An electron and a repulsive charge in a 135° sector with a Robin wall: Temple and Lehmann bounds

In effective atomic units, H = −½∇² + 1/r acts in the 2D continuum region r < 1.5, 0 < φ < 3π/4, with ∂ψ/∂r = −½ψ at r = 1.5 and ψ = 0 on the flat part of the boundary. The wave function is regular at r = 0. Enclose E, the lowest level with the angular factor sin(4φ/3). Levels are counted within that sector.

Bounds, including intermediate ones, are rounded outwards (lower ones down, upper ones up). Gaps and percentages come from the printed numbers.

If E < ρ ≤ E₂, the second level, then (H − E)(H − ρ) ≥ 0. That gives Temple's E ≥ ⟨H⟩ − variance/(ρ − ⟨H⟩) whenever ⟨H⟩ < ρ. Since 1/r ≥ 2/3, and the second level without it is at least 7.823, E₂ ≥ 8.489. Rounding down, take ρ = 8.4.

The angular factor is an eigenfunction of the angular Laplacian with eigenvalue −16/9. Put r = 1.5x and write the radial function as r^(4/3) f(x). On 0 < x < 1,
  Hf = [−6x f″ − 22f′ + 18f]/(27x).
The measure is x^(11/3) dx, and f needs f′(1) = −(25/12)f(1). The first three basis functions are
  f₁ = 37 − 25x,  Hf₁ = (1216/27)/x − 50/3
  f₂ = 49x − 37x²,  Hf₂ = −(1078/27)/x + 2954/27 − (74/3)x
  f₃ = 61x² − 49x³,  Hf₃ = −3416/27 + (2032/9)x − (98/3)x²
i, j | ⟨fᵢ, fⱼ⟩ | ⟨fᵢ, Hfⱼ⟩ | ⟨Hfᵢ, Hfⱼ⟩
1, 1 | 28863/476 | 202347/1309 | 7685014/18711
1, 2 | 201339/3910 | 4325/34 | 93760826/318087
2, 2 | 270027/5980 | 230798/1955 | 14085811/41310
1, 3 | 266139/5980 | 421537/3910 | 74677433/318087
2, 3 | 346491/8671 | 2762283/25415 | 167928829/475065
3, 3 | 434619/12064 | 4618609/43355 | 535568438/1235169

Alone, f₁ has ⟨H⟩ = 89932/35277 ≈ 2.54931 and variance 0.2745. Subtracting 0.2745/5.851 ≈ 0.04692 gives E ≥ 2.5023.
The 2×2 secular equation ε² − 12.0037ε + 23.9109 ≈ 0 has roots 2.5218 and 9.4820 (rounded up), so E ≤ 2.5218. Lehmann's vector, which maximizes the Temple bound, is near
  f = f₁ + f₂ = 37 + 24x − 37x²,
  Hf = (46/9)/x + 2504/27 − (74/3)x,
with ⟨H⟩ ≈ 2.524441 and variance 0.05138. Subtracting 0.05138/5.876 ≈ 0.008744 gives E ≥ 2.51569.
The 3×3 secular equation ε³ − 33.1421ε² + 276.361ε − 501.960 ≈ 0 has roots 2.5200, 9.3753 and 21.247 (rounded up), so E ≤ 2.5200. Lehmann's vector is near
  f = 8f₁ + 11f₂ − 4f₃ = 296 + 339x − 651x² + 196x³,
  Hf = −(710/9)/x + 14186/9 − (10570/9)x + (392/3)x²,
with ⟨H⟩ ≈ 2.520514 and variance 0.004789. Subtracting 0.004789/5.879 ≈ 0.000815 gives E ≥ 2.519699.

More polynomials close the gap, which is given relative to Δ = E₂ − E ≈ 6.74:
functions | Ritz upper | Temple with Ritz's vector | Lehmann lower | gap/Δ | seconds
1 | 2.550 | 2.502 | 2.502 | 0.0071 | 0.001
2 | 2.5218 | 2.5154 | 2.5158 | 8.9e-4 | 0.002
3 | 2.51995 | 2.51958 | 2.51971 | 3.6e-5 | 0.004
4 | 2.5198954 | 2.5198873 | 2.5198887 | 9.9e-7 | 0.003
6 | 2.5198947290 | 2.5198947268 | 2.5198947273 | 2.5e-10 | 0.006

The lower bound that each floor gives, with three functions (the last is min Hψ/ψ for a polynomial with one node):
floor | ρ | Lehmann
potential's minimum | 8.489 | 2.519728
local energy | 9.26 | 2.519870
At ρ = 8.4, raising the lower bound from 2.51971 to 2.5198947273 closes 77% of the 3-function gap.

Local-energy bounds on the same level with ∂ψ/∂r = −σψ at r = 1.5:
σ | lower | upper
0 | 2.0324 | 2.0325
0.7 | 2.6857 | 2.6858
7 | 4.5244 | 4.5245
∞ (ψ = 0) | 5.3098 | 5.3099